Classical spins with Dzyaloshinskii–Moriya terms on the triangular lattice, with J₁, D₁ and J₃

The infinite triangular lattice consists of the integer points (x, y), with metric R² = x² + xy + y². Each site has a classical unit vector S in three dimensions, and each pair of class 1 has the energy J₁ S·S′ + D₁ n·(S×S′) and each pair of class 3 has the energy J₃ S·S′. For the separation (x, y) from S to S′, n is the shortest integer vector along (x + y, −x, −y).

class | R² | example | pairs per site
1 | 1 | (0,0) to (1,0) | 3
3 | 4 | (0,0) to (2,0) | 3

Bound the ground-state energy per site, E₀, for (J₁, D₁, J₃) = (1, −2, 2), (−5, −6, −1), (−5, 3, 2) and (2, −1, −2).

Decimal bounds are rounded outwards (lower ones down, upper ones up). Gaps come from the printed bounds.

The Luttinger–Tisza method relaxes |S| = 1 on every site to ⟨|S|²⟩ = 1 on average. The energy is then a quadratic form in Fourier modes, so E₀ ≥ min λ(k), where λ is the lowest eigenvalue of Λ = ½ Σ M e^(ik·r), summed over the separations r, with M the matrix of a bond S·MS′. Here k·r = ux + vy. The nonzero upper entries are
Λ(x,x) = Λ(y,y) = Λ(z,z) = J₁(cos u + cos(u−v) + cos v) + J₃(cos 2u + cos(2u−2v) + cos 2v)
Λ(x,y) = D₁(i sin(u−v) − i sin v)
Λ(x,z) = D₁(i sin u + i sin(u−v))
Λ(y,z) = D₁(i sin u + i sin v)

Symmetric points of the zone, with some exact eigenvalues, are:
k₁ = (0°, 0°): 3J₁ + 3J₃ (×3)
k₂ = (180°, 0°): 3J₃ − J₁ (×3)
k₃ = (−120°, 120°): (−3J₁ − 3J₃)/2 (×3)

For (1, −2, 2), the largest singular value of M is 3 in class 1 and 2 in class 3, so term by term E₀ ≥ −3·3 − 3·2 = −15.
In floating point, λ = 9, 5, −9/2 at the symmetric points. The least found is −7.4581, at k = (126.8°, 63.4°). A grid of N steps along each reciprocal period misses at most B(2π/N)²/8, where B sums bounds on Λ's second derivatives in those phases. With B = 48, the grids N = 8, 64, 8192 (refined only where needed, in interval arithmetic) have the least λ = −6.4721, −7.4466, −7.4581, and so prove E₀ ≥ −10.2, −7.505, −7.4582.
Coplanar spins at azimuth k·r on the site at r, with k = (126.8°, 63.4°), all at polar angle 90° (as whenever none is given), turning right-handedly about (1,−1,0) and averaged over a common phase, have energies per site, coupling by coupling, of (0.29649, −4.79386, −2.96078) and E ≤ −7.4581. So −7.4582 ≤ E₀ ≤ −7.4581. Relative to the size of the upper bound, the gaps were 101% (terms) and 0.0013% (Luttinger–Tisza, all from the grid and rounding).

For (−5, −6, −1), the largest singular value of M is √97 in class 1 and 1 in class 3, so term by term E₀ ≥ −3·√97 − 3·1 ≥ −32.55.
Here λ = −18, 2, 9 at the symmetric points. The least found is −23.4764, at k = (42.8°, 0°). With B = 72, the grids N = 8, 64, 8192 have the least λ = −23.4634, −23.4761, −23.4764, and so prove E₀ ≥ −29.1, −23.563, −23.4765, in 0.4 s.
Coplanar spins with k = (42.8°, 0°), turning right-handedly about (1,−2,1) and averaged over a common phase, have energies (−12.3373, −9.9857, −1.1534) and E ≤ −23.4764. So −23.4765 ≤ E₀ ≤ −23.4764. The gaps were 39% (terms) and 0.00043% (Luttinger–Tisza, all from the grid and rounding).

For (−5, 3, 2), the largest singular value of M is √43 in class 1 and 2 in class 3, so term by term E₀ ≥ −3·√43 − 3·2 ≥ −25.68.
Here λ = −9, 11, 9/2 at the symmetric points. The least found is −16.6264, at k = (39.1°, −39.1°). With B = 70, the grids N = 8, 64, 8192 have the least λ = −16.3137, −16.6256, −16.6264, and so prove E₀ ≥ −21.8, −16.710, −16.6265.
Coplanar spins with k = (39.1°, −39.1°), turning right-handedly about (0,1,−1) and averaged over a common phase, have energies (−8.7829, −6.8287, −1.0147) and E ≤ −16.6263. So −16.6265 ≤ E₀ ≤ −16.6263. The gaps were 54% (terms) and 0.0012% (Luttinger–Tisza, all from the grid and rounding).

For (2, −1, −2), the largest singular value of M is √6 in class 1 and 2 in class 3, so term by term E₀ ≥ −3·√6 − 3·2 ≥ −13.35.
Here λ = 0, −8, 0 at the symmetric points. The least found is −8.1499, at k = (173°, 0°). With B = 46, the grids N = 8, 64, 8192 have the least λ = −8, −8.1440, −8.14989, and so prove E₀ ≥ −11.6, −8.200, −8.1499.
Coplanar spins with k = (173°, 0°), turning right-handedly about (1,−2,1) and averaged over a common phase, have energies (−1.97018, −0.29852, −5.88118) and E ≤ −8.1498. So −8.1499 ≤ E₀ ≤ −8.1498. The gaps were 64% (terms) and 0.0012% (Luttinger–Tisza, all from the grid and rounding).